Weighted clusters for the spin-1 bilinear-biquadratic model on the trellis lattice, J = (−1, −0.3, −0.2), b = 1.5

Spins 1 sit on the infinite trellis lattice (3³.4²). Its 2D cell has two sites (A1, A2), and A1(1,0) is A1 shifted by (1,0) cells. Each cell's five bonds form three symmetry classes:
class 1, J₁ = −1: A1–A1(1,0), A2–A2(1,0) (making chains)
class 2, J₂ = −0.3: A1–A2, A1–A2(1,0) (making chains)
class 3, J₃ = −0.2: A1–A2(0,1) (making dimers)
H = Σ J [Sᵢ·Sⱼ + b (Sᵢ·Sⱼ)²] counts each bond once, with b = 1.5 and ħ = 1. Bound the ground-state energy per site, e.

Bounds are rounded outwards (lower ones down, upper ones up), and a tiny safety margin can shift even round values. Gaps and percentages come from the printed numbers.

Let c₁, c₂, c₃ be the means of ⟨S·S⟩ over each class and q₁, q₂, q₃ those of ⟨(S·S)²⟩ over each class. Then e = −c₁ − 0.3 c₂ − 0.1 c₃ − 1.5 q₁ − 0.45 q₂ − 0.15 q₃. One bond has S·S = −2, −1, 1 at total spin 0, 1, 2, with levels −4, −0.5, −2.5 in class 1; −1.2, −0.15, −0.75 in class 2; −0.8, −0.1, −0.5 in class 3. Term by term, e ≥ −4 − 1.2 − (1/2) × 0.8 = −5.6000.

Any state bounds e from above. These repeat a unit along the given cell vectors, perhaps with commuting or disjoint gates on top, so that interval arithmetic can evaluate them on the infinite lattice.
optimized unit | repeated by | e ≤
two unentangled spins | (1,0) (0,1) | −4.2 + 10⁻⁶
one 10-site cluster | (3,−1) (2,1) | −4.3047
one 10-site cluster joined by one 3-site and one 2-site gate | (3,−1) (2,1) | −4.3276

For Anderson's cluster bound, spread one cell's total couplings, −2 for c₁, −0.6 for c₂, −0.2 for c₃, −3 for q₁, −0.9 for q₂ and −0.3 for q₃, over the matching terms in a cluster, to make an operator W. Averaged over its symmetry copies, ⟨W⟩ = 2e in the ground state, so e ≥ λ/2 for its lowest eigenvalue λ. The weights can be tuned, and other terms added with weights that cancel over equivalent places, since neither changes that average. These are five of 28 clusters tried with tuned weights, each the best trade-off of bound and simplicity in its size range, except IV, picked as a weaker contrast:
I, A1 with two of its five neighbours and two further sites: A1, A2, A2(1,0), A1(0,−1), A1(1,−1)
II, A1 with its five neighbours: A1, A2(0,1), A2, A2(1,0), A1(1,0), A1(−1,0)
III, A1 with its five neighbours and two further sites: A1, A2(0,1), A2, A2(1,0), A1(1,0), A1(−1,0), A1(2,0), A1(−2,0)
IV, a square with two of its ten neighbours and two further sites: A1, A1(1,0), A2(1,1), A2(0,1), A1(0,1), A2(1,0), A1(1,−1), A2(0,2)
V, A1 with its five neighbours and four further sites: A1, A2(0,1), A2, A2(1,0), A1(1,0), A1(−1,0), A2(−1,0), A2(2,0), A1(2,0), A1(−2,0)

The table has certified lower bounds on e, with the number of free weights in brackets. The gap is from a row's best bound to the best trial state's energy, relative to 1.5276, that state's depth below the infinite-temperature energy −2.8.
cluster | sites | bonds by class | equal weights | tuned weights | added pair terms | added four-site terms | gap | seconds
I | 5 | 2+2+2 | −4.9591 | −4.8998 (2) | none free | none free | 37% | 0.2
II | 6 | 3+4+1 | −4.6267 | −4.5277 (4) | none free | none free | 13% | 0.3
III | 8 | 5+4+1 | −4.5564 | −4.4621 (6) | −4.4588 (10) | −4.4587 (16) | 8.6% | 2
IV | 8 | 2+4+4 | −4.9773 | −4.8996 (2) | −4.8887 (4) | none free | 37% | 0.6
V | 10 | 7+8+1 | −4.4962 | −4.4277 (12) | −4.4253 (24) | not run | 6.4% | 42
On V, tuned weights close 41% of the gap from −4.4962 and added pair terms 1.4%. The 6 sites of II beat the 8 of IV by 0.361.

Number the sites of V from 1 to 10. Each row's terms share its weight evenly.
for | terms | equal weight | mean in a ground state of that W | tuned weight
c₁ | 1–5, 1–6 | −4/7 | −0.327 | −1.42
c₁ | 3–4 | −2/7 | −0.368 | −0.16
c₁ | 3–7, 4–8 | −4/7 | −1.006 | 0.09
c₁ | 5–9, 6–10 | −4/7 | −1.074 | −0.51
c₂ | 1–3, 1–4 | −0.15 | −0.097 | −0.46
c₂ | 3–6, 4–5 | −0.15 | −0.119 | 0.08
c₂ | 5–8, 6–7 | −0.15 | −0.152 | −0.49
c₂ | 7–10, 8–9 | −0.15 | −0.256 | 0.27
c₃ | 1–2 | −0.2 | −0.758 | −0.2
q₁ | 1–5, 1–6 | −6/7 | 2.223 | −2.07
q₁ | 3–4 | −3/7 | 2.258 | −0.21
q₁ | 3–7, 4–8 | −6/7 | 2.997 | 0.01
q₁ | 5–9, 6–10 | −6/7 | 3.070 | −0.73
q₂ | 1–3, 1–4 | −0.225 | 1.953 | −0.66
q₂ | 3–6, 4–5 | −0.225 | 1.973 | 0.03
q₂ | 5–8, 6–7 | −0.225 | 2.033 | −0.6
q₂ | 7–10, 8–9 | −0.225 | 2.131 | 0.33
q₃ | 1–2 | −0.3 | 2.752 | −0.3
Equal weights let q₁ be 2.223 on 1–5 but 3.070 on the equivalent 5–9. Tuning gives these two terms the weights −1.0 and −0.37, and both means become 2.501 in a mixture of the tuned W's lowest states. For total Sᶻ = 0, 1, 2, 3, 4, W's lowest levels are −8.8565, −8.8454, −8.8320, −8.7549, −8.6861, and no other sector goes below the least of them. With these rounded weights, interval Cholesky factorization proves W ≥ −8.8566, so e ≥ −4.4283. The table's −4.4277 comes from a separate certificate, with the weights tuned to seven decimals.

The best lower bound is the table's entry for V with added pair terms, whose certificate isn't printed. So −4.4253 ≤ e ≤ −4.3276, which is 0.1276 to 0.2253 below the unentangled state's −4.2. Diagonalizing 12 sites with periods (3,0) (1,−2) gives an uncertified −4.4547, which the lower bound rules out for the infinite lattice.
uncertified mean | optimum of cluster V | best trial state | difference × coefficient in e
c₁ | −0.5221 | −0.4249 | −0.0972
c₂ | −0.1744 | −0.1164 | −0.0174
c₃ | −0.1756 | 0.0000 | −0.0176
q₁ | 2.4949 | 2.3867 | 0.1623
q₂ | 2.1200 | 2.0593 | 0.0273
q₃ | 2.1391 | 1.8725 | 0.0400
The last column adds up to 0.0974, which differs from cluster V's gap of 0.0977 owing to rounding.

Retuning cluster III, without added terms, at other values of b gives these bounds, beside some of its uncertified means:
b | e ≥ | q₁ | q₂ | q₃
0 | −1.4001 | 1.00 | 1.00 | 1.00
0.5 | −2.1001 | 1.00 | 1.00 | 1.00
1 | −2.8001 | 1.79 | 1.79 | 1.79
2 | −6.1857 | 2.63 | 2.11 | 2.09
2.5 | −7.9328 | 2.69 | 2.06 | 2.04
3.5 | −11.4568 | 2.74 | 2.00 | 2.00
Used as a trial state at another b, the original ground state has energy e + (−q₁ − 0.3 q₂ − 0.1 q₃)(b − 1.5), which can't be below that row's bound. Since e ≤ −4.3276, b = 3.5 gives q₁ + 0.3 q₂ + 0.1 q₃ ≤ (−11.4568 + 4.3276)/(−2) ≤ 3.565 and b = 1 gives q₁ + 0.3 q₂ + 0.1 q₃ ≥ (−2.8001 + 4.3276)/0.5 ≥ 3.055.